The curvature of the energy in N for hard-core bosons on a bow tie

The bonds ⟨ij⟩ are 1–2, 1–3, 2–3, 3–4, 3–5, 4–5. N bosons, at most one to a site, have H = Σ [V nᵢnⱼ − t(bᵢ†bⱼ + bⱼ†bᵢ)]. With E(N) the lowest eigenvalue, is G = E(N + 1) + E(N − 1) − 2E(N) positive?
  (a) N = 2; t = 1; V = −1
  (b) N = 2; t = 3; V = 8

Bounds are rounded outwards (lower ones down, upper ones up). Percentages come from the rounded numbers as printed.

(a) Take N = 1. No off-diagonal element is positive, so by Perron–Frobenius some ground state is nonnegative and has every symmetry. Up to the site permutations (1 4 2 5) and (1 2), the amplitudes (with their weights) are ψ₁ on 10000 (4), ψ₂ on 00100 (1). The weight w counts the configurations that share an amplitude. H is symmetric for the squared norm Σ wψ², and ⟨H⟩ = Σ wψ(Hψ)/Σ wψ². On the amplitudes, H acts as
  (Hψ)₁ = −ψ₁ − ψ₂
  (Hψ)₂ = −4ψ₁
For any positive ψ, the lowest level is a weighted average of the entry-by-entry ratios Hψ/ψ, as the overlap of ψ with that nonnegative ground state shows. So the least ratio is a lower bound (Barta), while ⟨H⟩ is an upper bound. ψ = (16, 25) gives Hψ = (−41, −64), with ratios of about −2.56, −2.56. The least gives E(1) ≥ −41/16 = −2.5625, and ⟨H⟩ = (−2624 − 1600)/(1024 + 625) = −4224/1649 ≤ −2.5615.

Take N = 2. The amplitudes (with their weights) are ψ₁ on 11000 (2), ψ₂ on 10100 (4), ψ₃ on 10010 (4). Now
  (Hψ)₁ = −ψ₁ − 2ψ₂
  (Hψ)₂ = −ψ₁ − 2ψ₂ − 2ψ₃
  (Hψ)₃ = −2ψ₂ − 2ψ₃
ψ = (9, 15, 13) gives Hψ = (−39, −65, −56), with ratios of about −4.33, −4.33, −4.31. The least gives E(2) ≥ −13/3 ≥ −4.3334, and ⟨H⟩ = (−702 − 3900 − 2912)/(162 + 900 + 676) = −3757/869 ≤ −4.3233.

Take N = 3. The amplitudes (with their weights) are ψ₁ on 11100 (2), ψ₂ on 11010 (4), ψ₃ on 10110 (4). Now
  (Hψ)₁ = −3ψ₁ − 2ψ₂
  (Hψ)₂ = −ψ₁ − 2ψ₂ − 2ψ₃
  (Hψ)₃ = −2ψ₂ − 4ψ₃
ψ = (5, 6, 8) gives Hψ = (−27, −33, −44), with ratios −5.4, −5.5, −5.5. The least gives E(3) ≥ −11/2 = −5.5, and ⟨H⟩ = (−270 − 792 − 1408)/(50 + 144 + 256) = −247/45 ≤ −5.4888.

Hence G ≥ −5.5 − 2.5625 − 2·(−4.3233) = 0.5841 and G ≤ −5.4888 − 2.5615 − 2·(−4.3334) = 0.6165, a range of 5.4% of the uncertified numerical value 0.596. So G > 0, and at any chemical potential μ strictly between −1.7608 and −1.1767, E − μN is lower at N = 2 than at 1 or 3.

(b) Take N = 1. Up to the site permutations (1 4 2 5) and (1 2), the amplitudes (with their weights) are ψ₁ on 10000 (4), ψ₂ on 00100 (1). Now
  (Hψ)₁ = −3ψ₁ − 3ψ₂
  (Hψ)₂ = −12ψ₁
ψ = (16, 25) gives Hψ = (−123, −192), with ratios of about −7.69, −7.68. The least gives E(1) ≥ −123/16 = −7.6875, and ⟨H⟩ = (−7872 − 4800)/(1024 + 625) ≤ −7.6846.

Take N = 2. The amplitudes (with their weights) are ψ₁ on 11000 (2), ψ₂ on 10100 (4), ψ₃ on 10010 (4). Now
  (Hψ)₁ = 8ψ₁ − 6ψ₂
  (Hψ)₂ = −3ψ₁ + 5ψ₂ − 6ψ₃
  (Hψ)₃ = −6ψ₂ − 6ψ₃
ψ = (7, 18, 38) gives Hψ = (−52, −159, −336), with ratios of about −7.43, −8.83, −8.84. The least gives E(2) ≥ −168/19 ≥ −8.8422, and ⟨H⟩ = (−728 − 11448 − 51072)/(98 + 1296 + 5776) ≤ −8.8211.

Take N = 3. The amplitudes (with their weights) are ψ₁ on 11100 (2), ψ₂ on 11010 (4), ψ₃ on 10110 (4). Now
  (Hψ)₁ = 24ψ₁ − 6ψ₂
  (Hψ)₂ = −3ψ₁ + 5ψ₂ − 6ψ₃
  (Hψ)₃ = −6ψ₂ + 10ψ₃
ψ = (9, 35, 22) gives Hψ = (6, 16, 10), with ratios of about 0.67, 0.46, 0.45. The least gives E(3) ≥ 5/11 ≥ 0.4545, and ⟨H⟩ = (108 + 2240 + 880)/(162 + 4900 + 1936) = 1614/3499 ≤ 0.4613.

Hence G ≥ 0.4545 − 7.6875 − 2·(−8.8211) = 10.4092 and G ≤ 0.4613 − 7.6846 − 2·(−8.8422) = 10.4611, a range of 0.50% of the numerical value 10.422. So G > 0, and at any chemical potential μ strictly between −1.1336 and 9.2756, E − μN is lower at N = 2 than at 1 or 3.